A one-dimensional mixture of four Bose gases and one Fermi gas with contact repulsion

Spinless particles fill an infinite line, with ħ = 1, total density 1 and pair potentials λc δ(x − x′). We bound the ground-state energy per particle, E, at λ = 0.05, 0.2, 0.5 and 2.

Species | Density | Mass | c with A | c with B | c with C | c with D | c with E
A (boson) | 0.3 | 1 | 4 | 3 | 3 | 1 | 2
B (boson) | 0.4 | 1 | 3 | 8 | 2 | 2 | 2
C (boson) | 0.1 | 1 | 3 | 2 | 5 | 3 | 6
D (boson) | 0.1 | 1 | 1 | 2 | 3 | 4 | 2
E (fermion) | 0.1 | 1 | 2 | 2 | 6 | 2 | –

Bounds on E and e(γ) are rounded outwards (lower ones down, upper ones up). Gaps come from the printed numbers.

A Lieb–Liniger gas of density n, inverse mass μ and coupling g has the energy density μn³e(γ)/2, with γ = g/(μn). Here e rises from γ at weak coupling to π²/3, and is enclosed from its integral equation, at the unrounded γ. The lowest state of any symmetry is bosonic, so this is a lower bound for any set of species that share μ and g. Split H into such pieces, where the μ's of those that hold a species add to at most its 1/mass, and the g's of those that hold a pair to at most its λc. The pieces' energies add to a lower bound. Like fermions never meet, so their coupling counts as ∞.

λ | Piece | n | μ | g | γ | e(γ) ≥ | Energy
0.05 | ABCDE | 1 | 0.21 | 0.05 | 0.238 | 0.1924 | 0.02020
0.05 | ABCE | 0.9 | 0.19 | 0.05 | 0.292 | 0.2308 | 0.01598
0.05 | CDE | 0.3 | 0.13 | 0.05 | 1.28 | 0.7699 | 0.00135
0.05 | AB | 0.7 | 0.17 | 0.05 | 0.420 | 0.3159 | 0.00921
0.05 | AC | 0.4 | 0.37 | 0.05 | 0.338 | 0.2618 | 0.00310
0.05 | BD | 0.5 | 0.11 | 0.05 | 0.909 | 0.5938 | 0.00408
0.05 | CD | 0.2 | 0.082 | 0.029 | 1.77 | 0.9669 | 0.00032
0.05 | CE | 0.2 | 0.018 | 0.021 | 5.83 | 1.895 | 0.00014
0.05 | B | 0.4 | 0.32 | 0.2 | 1.56 | 0.8874 | 0.00909
0.05 | D | 0.1 | 0.468 | 0.021 | 0.449 | 0.3340 | 0.00008
0.05 | E | 0.1 | 0.452 | ∞ | ∞ | 3.289 | 0.00074
So E ≥ 0.0642. Unused coupling: CD 0.021, CE 0.129.
0.2 | ABCDE | 1 | 0.26 | 0.2 | 0.769 | 0.5206 | 0.0677
0.2 | ABCE | 0.9 | 0.22 | 0.2 | 1.01 | 0.6440 | 0.0516
0.2 | CDE | 0.3 | 0.17 | 0.2 | 3.92 | 1.568 | 0.0036
0.2 | AB | 0.7 | 0.19 | 0.2 | 1.50 | 0.8637 | 0.0281
0.2 | AC | 0.4 | 0.322 | 0.198 | 1.54 | 0.8773 | 0.0090
0.2 | BD | 0.5 | 0.11 | 0.2 | 3.64 | 1.506 | 0.0104
0.2 | CE | 0.2 | 0.028 | 0.202 | 36.1 | 2.954 | 0.0003
0.2 | A | 0.3 | 0.008 | 0.002 | 0.833 | 0.5547 | 0.0001
0.2 | B | 0.4 | 0.22 | 0.8 | 9.09 | 2.242 | 0.0158
0.2 | D | 0.1 | 0.46 | 0.2 | 4.35 | 1.653 | 0.0004
0.2 | E | 0.1 | 0.322 | ∞ | ∞ | 3.289 | 0.0005
So E ≥ 0.187. Unused coupling: AC 0.002, CD 0.2, CE 0.398.
0.5 | ABCDE | 1 | 0.32 | 0.5 | 1.56 | 0.8874 | 0.1420
0.5 | ABCE | 0.9 | 0.27 | 0.5 | 2.06 | 1.070 | 0.1053
0.5 | CDE | 0.3 | 0.2 | 0.46 | 7.67 | 2.113 | 0.0057
0.5 | AB | 0.7 | 0.2 | 0.5 | 3.57 | 1.491 | 0.0511
0.5 | AC | 0.4 | 0.197 | 0.5 | 6.35 | 1.963 | 0.0124
0.5 | BD | 0.5 | 0.11 | 0.5 | 9.09 | 2.242 | 0.0154
0.5 | DE | 0.2 | 0.063 | 0.04 | 3.17 | 1.396 | 0.0004
0.5 | B | 0.4 | 0.1 | 2 | 50.0 | 3.042 | 0.0097
0.5 | C | 0.1 | 0.013 | 0.54 | 415 | 3.258 | 0.00002
0.5 | D | 0.1 | 0.307 | 0.5 | 16.3 | 2.618 | 0.0004
0.5 | E | 0.1 | 0.147 | ∞ | ∞ | 3.289 | 0.0002
So E ≥ 0.342. Unused coupling: CD 0.54, CE 1.54.
2 | ABCDE | 1 | 0.46 | 2 | 4.35 | 1.653 | 0.3802
2 | ABCE | 0.9 | 0.37 | 2 | 6.01 | 1.919 | 0.2588
2 | CDE | 0.3 | 0.168 | 2 | 39.7 | 2.982 | 0.0068
2 | AB | 0.7 | 0.168 | 2 | 17.0 | 2.641 | 0.0761
2 | A | 0.3 | 0.002 | 2 | 3330 | 3.285 | 0.0001
2 | B | 0.4 | 0.002 | 10 | 12500 | 3.288 | 0.0002
2 | C | 0.1 | 0.002 | 4 | 20000 | 3.288 | 3×10⁻⁶
2 | D | 0.1 | 0.372 | 4 | 108 | 3.170 | 0.0006
2 | E | 0.1 | 0.002 | ∞ | ∞ | 3.289 | 3×10⁻⁶
So E ≥ 0.722. Unused coupling: AC 2, BD 2, CD 2, CE 6.

From above, a group of species shares one Lieb–Liniger wavefunction, with μ averaged over its particles and g over its pairs. Groups that overlap are independent, and add the mean field λc n n′ for each two of their species. Separate domains divide the line; n is then the density inside one, and its energy is weighted by its share.

λ | Group | Domain (share) | n | μ | g | γ | e(γ) ≤ | Energy
0.05 | AC | 1 (1) | 0.4 | 1 | 0.184375 | 0.461 | 0.3418 | 0.01094
0.05 | B | 1 (1) | 0.4 | 1 | 0.4 | 1.00 | 0.6393 | 0.02046
0.05 | D | 1 (1) | 0.1 | 1 | 0.2 | 2.00 | 1.051 | 0.00053
0.05 | E | 1 (1) | 0.1 | 1 | ∞ | ∞ | 3.290 | 0.00165
Mean field adds 0.04000, so E ≤ 0.0736.
0.2 | AC | 1 (1) | 0.4 | 1 | 0.7375 | 1.84 | 0.9949 | 0.0318
0.2 | B | 1 (1) | 0.4 | 1 | 1.6 | 4.00 | 1.585 | 0.0507
0.2 | D | 1 (1) | 0.1 | 1 | 0.8 | 8.00 | 2.147 | 0.0011
0.2 | E | 1 (1) | 0.1 | 1 | ∞ | ∞ | 3.290 | 0.0016
Mean field adds 0.1600, so E ≤ 0.246.
0.5 | A | 1 (0.35) | 6/7 | 1 | 2 | 2.33 | 1.161 | 0.1279
0.5 | D | 1 (0.35) | 2/7 | 1 | 2 | 7.00 | 2.043 | 0.0083
0.5 | B | 2 (0.65) | 8/13 | 1 | 4 | 6.50 | 1.984 | 0.1503
0.5 | CE | 2 (0.65) | 4/13 | 1 | ∞ | ∞ | 3.290 | 0.0311
Mean field adds 0.1659, so E ≤ 0.484.
2 | A | 1 (0.35) | 6/7 | 1 | 8 | 9.33 | 2.262 | 0.2493
2 | D | 1 (0.35) | 2/7 | 1 | 8 | 28.0 | 2.869 | 0.0117
2 | BC | 2 (0.53) | 50/53 | 1 | 11.92 | 12.6 | 2.468 | 0.5491
2 | E | 3 (0.12) | 5/6 | 1 | ∞ | ∞ | 3.290 | 0.1142
Mean field adds 0.1714, so E ≤ 1.096.

Method | λ = 0.05 | λ = 0.2 | λ = 0.5 | λ = 2
E ≥, pieces of one species (0.04 s per λ) | 0.0294 | 0.071 | 0.105 | 0.138
E ≥, pieces of up to two species (0.2 s) | 0.0537 | 0.147 | 0.242 | 0.397
E ≥, pieces of up to three species (0.4 s) | 0.0621 | 0.177 | 0.315 | 0.573
E ≥, pieces of up to four species (0.5 s) | 0.0639 | 0.185 | 0.337 | 0.692
E ≥, pieces of up to five species (0.5 s) | 0.0642 | 0.187 | 0.342 | 0.722
E ≤, all independent | 0.0740 | 0.250 | 0.551 | 1.919
E ≤, one group | 1.6450 | 1.645 | 1.645 | 1.645
E ≤, all apart | 0.1501 | 0.403 | 0.699 | 1.217
E ≤, best grouping | 0.0736 | 0.246 | 0.484 | 1.096
best gap/upper bound | 13% | 24% | 29% | 34%